Electrons at fillings 1/6, 1/3 and 1/2 of the n = 3 Landau level, with softened Coulomb repulsion

Spin-polarized electrons on the infinite plane are confined to the n = 3 Landau level, with ν particles per flux quantum. Lengths are in magnetic lengths ℓ, and energies in e²/ℓ. The Coulomb law is softened over a length 0.5. The pair potential is v(r) = 1/√(r² + 0.25), with transform v̂(k) = 2π exp(−0.5k)/k. The level's form factor is F = 1 − (3/2)x + (3/8)x² − (1/48)x³, with x = k². We bound ε, the least interaction energy per particle less the uniform mean field, in this projected model.

Bounds are rounded outwards: lower ones and their terms down, and upper ones (the trial states' energies) up. Gaps and percentages come from the printed numbers.

The guiding centres Rⱼ have a structure factor s = ⟨|Σⱼ exp(ik·Rⱼ)|²⟩/N ≥ 0, averaged over angles and without the mean density's peak. Write x = k² and [f] = ∫s f exp(−x/2) dx. A particle has on average aₘ = 2ν − 2(−1)ᵐ + [Lₘ] ≥ 0 partners of relative angular momentum m, with Laguerre's Lₘ(x). The statistics make aₘ = 0 for even m. With U = (1 − (3/2)x + (3/8)x² − (1/48)x³)² v̂/(4π), ε = ε₀ + [U]/2, where ε₀ = −½∫U exp(−x/2) dx = −0.22912, rounded down. Since s ≥ 0, any W ≤ U has [W] ≤ [U]. A certificate is a W whose moment the constraints bound from below. Interval arithmetic proves each inequality for all x > 0.

Those are the pair constraints. For three-fermion operators O, ⟨O†O + OO†⟩ ≥ 0 gives matrix conditions on the same unknowns. T2 is for a pair with odd m and a hole with angular momentum j about it, up to some m + j. Its diagonal is aₘ/4 + [ψ] ≥ 1, where ψ = 2(i!/(i + l)!) xˡ Lᵢ⁽ˡ⁾(x)² exp(−x/2), i = min(m, j) and l = |m − j|. T1 is for three particles, up to some total angular momentum, and starts with 3a₁ + a₃ ≥ 16 − 16/(3ν).

ν = 1/6.
W = 0.0223L₀ + 0.0055L₂ + 0.0048L₃ + 0.0094L₄ + 0.0102L₅ + 0.0114L₆ + 0.0052L₇ = 0.0688 − 0.2188x + 0.4585x²/2 − 0.5544x³/6 + 0.4134x⁴/24 − 0.1878x⁵/120 + 0.0478x⁶/720 − 0.0052x⁷/5040 ≤ U

x | 0.5 | 0.8 | 2 | 3.9 | 7 | 9.7 | 15
U | 0.05779 | 0.00031 | 0.07748 | 0.01377 | 0.1505 | 0.2502 | 1.030
W | 0.00619 | −0.00027 | 0.03864 | 0.01364 | 0.09242 | 0.2492 | 0.03926

So [W] = 0.0568 − 0.1376ν + 0.0048a₃ + 0.0102a₅ + 0.0052a₇, and ε ≥ −0.22912 + 0.01693 = −0.21219.

ν = 1/3.
W = 0.0086L₀ + 0.0061L₂ + 0.0026L₄ + 0.0028L₅ + 0.0065L₆ + 0.0025L₇ = 0.0291 − 0.0931x + 0.1997x²/2 − 0.2559x³/6 + 0.2016x⁴/24 − 0.0943x⁵/120 + 0.024x⁶/720 − 0.0025x⁷/5040 ≤ U

x | 0.5 | 0.8 | 2 | 4.9 | 7 | 10.9 | 15
U | 0.05779 | 0.00031 | 0.07748 | 0.00307 | 0.1505 | 0.1437 | 1.030
W | 0.00268 | −0.00012 | 0.01242 | 0.00296 | 0.1151 | 0.1428 | 0.5987

So [W] = 0.037 − 0.0582ν + 0.0028a₅ + 0.0025a₇, and ε ≥ −0.22912 + 0.00880 = −0.22032.

ν = 1/2. Use T2 for m = 5 and j = 1, with ψ = (1/60)x⁴(5 − x)² exp(−x/2). The optimum with pair constraints alone violates it, with a₅/4 + [ψ] = 0.386.
W = 0.005L₀ + 0.0041L₂ + 0.0013L₄ + 0.000925L₅ + 0.0052L₆ + 0.0018L₇ + 0.0037ψ = 0.018325 − 0.061825x + 0.13695x²/2 − 0.18145x³/6 + 0.146925x⁴/24 − 0.069925x⁵/120 + 0.0178x⁶/720 − 0.0018x⁷/5040 + 0.0037ψ ≤ U

x | 0.5 | 0.8 | 2 | 4.8 | 7 | 11.2 | 15
U | 0.05779 | 0.00031 | 0.07748 | 0.00141 | 0.1505 | 0.1089 | 1.030
W | 0.00118 | −0.00017 | 0.01075 | 0.00124 | 0.1053 | 0.1037 | 0.6110

So [W] = 0.02945 − 0.03665ν + 0.0018a₇ + 0.0037(a₅/4 + [ψ] − 1), and ε ≥ −0.22912 + 0.00556 = −0.22356.

Upper bounds come from Hartree–Fock states. Uniform occupation gives νε₀, and each density wave adds its direct energy less its exchange.

State | ν = 1/6 | ν = 1/3 | ν = 1/2
uniform occupation | −0.0381 | −0.0763 | −0.1145
stripes | −0.1706 (period 7.2) | −0.1946 (period 7.1) | −0.2058 (period 7.2)
triangular Wigner crystal | −0.1832 | −0.1805 | −0.1974
triangular crystal of 2-particle bubbles | −0.1837 | −0.1915 | −0.1918
triangular crystal of 3-particle bubbles | −0.1469 | −0.2014 | −0.1997
triangular crystal of 4-particle bubbles | −0.0965 | −0.1951 | −0.2047
triangular crystal of 5-particle bubbles | – | −0.1784 | −0.2039

Optimized lower bounds follow, first from the pair constraints up to a given m, and last with one group of them left out.

Constraints | ν = 1/6 | ν = 1/3 | ν = 1/2 | Time
s ≥ 0 alone | −0.2292 | −0.2292 | −0.2292 | –
m ≤ 1 | −0.2292 | −0.2292 | −0.2292 | 0.04 s
m ≤ 3 | −0.2292 | −0.2292 | −0.2292 | 0.06 s
m ≤ 5 | −0.2292 | −0.2292 | −0.2292 | 0.06 s
m ≤ 7 | −0.2121 | −0.2202 | −0.2245 | 0.07 s
m ≤ 11 | −0.2031 | −0.2191 | −0.2244 | 0.1 s
m ≤ 15 | −0.2030 | −0.2190 | −0.2243 | 0.2 s
m ≤ 19 | −0.2030 | −0.2190 | −0.2243 | 0.2 s
pairs and T1 to 15 | −0.2030 | −0.2190 | −0.2187 | 0.3 s
pairs and T2 to 4 | −0.2030 | −0.2187 | −0.2243 | 0.3 s
pairs and T2 to 10 | −0.2029 | −0.2146 | −0.2185 | 0.4 s
pairs and T1 to 15 and T2 to 16 | −0.2025 | −0.2135 | −0.2171 | 1.6 s
m ≤ 19 without the statistics' zeros | −0.2030 | −0.2192 | −0.2244 | –
m ≤ 19 without aₘ ≥ 0 | −0.2211 | −0.2228 | −0.2244 | –

With gaps relative to the best trial state's gain over uniform occupation:
At ν = 1/6, −0.2025 ≤ ε ≤ −0.1837 (13%); T1 and T2 close 2.6% of the gap that pairs leave.
At ν = 1/3, −0.2135 ≤ ε ≤ −0.2014 (9.7%); T1 and T2 close 31% of the gap that pairs leave.
At ν = 1/2, −0.2171 ≤ ε ≤ −0.2058 (12%); T1 and T2 close 39% of the gap that pairs leave.

The first amplitudes at the relaxations' optima are uncertified, and 0 means under 0.0005.

m | 1 | 3 | 5 | 7
pseudopotential Vₘ | 0.314 | 0.276 | 0.249 | 0.216
ν = 1/6: aₘ with pair constraints | 0.34 | 0 | 0 | 0
with T1 and T2 | 0.35 | 0 | 0 | 0
in the best trial state | 1.00 | 0 | 0.005 | 0.03
ν = 1/3: aₘ with pair constraints | 1.99 | 0.05 | 0 | 0
with T1 and T2 | 1.56 | 0.58 | 0.18 | 0.04
in the best trial state | 1.51 | 0.60 | 0.45 | 0.94
ν = 1/2: aₘ with pair constraints | 1.71 | 2.77 | 0.13 | 0
with T1 and T2 | 2.11 | 1.49 | 1.21 | 1.18
in the best trial state | 2.23 | 1.44 | 1.34 | 1.63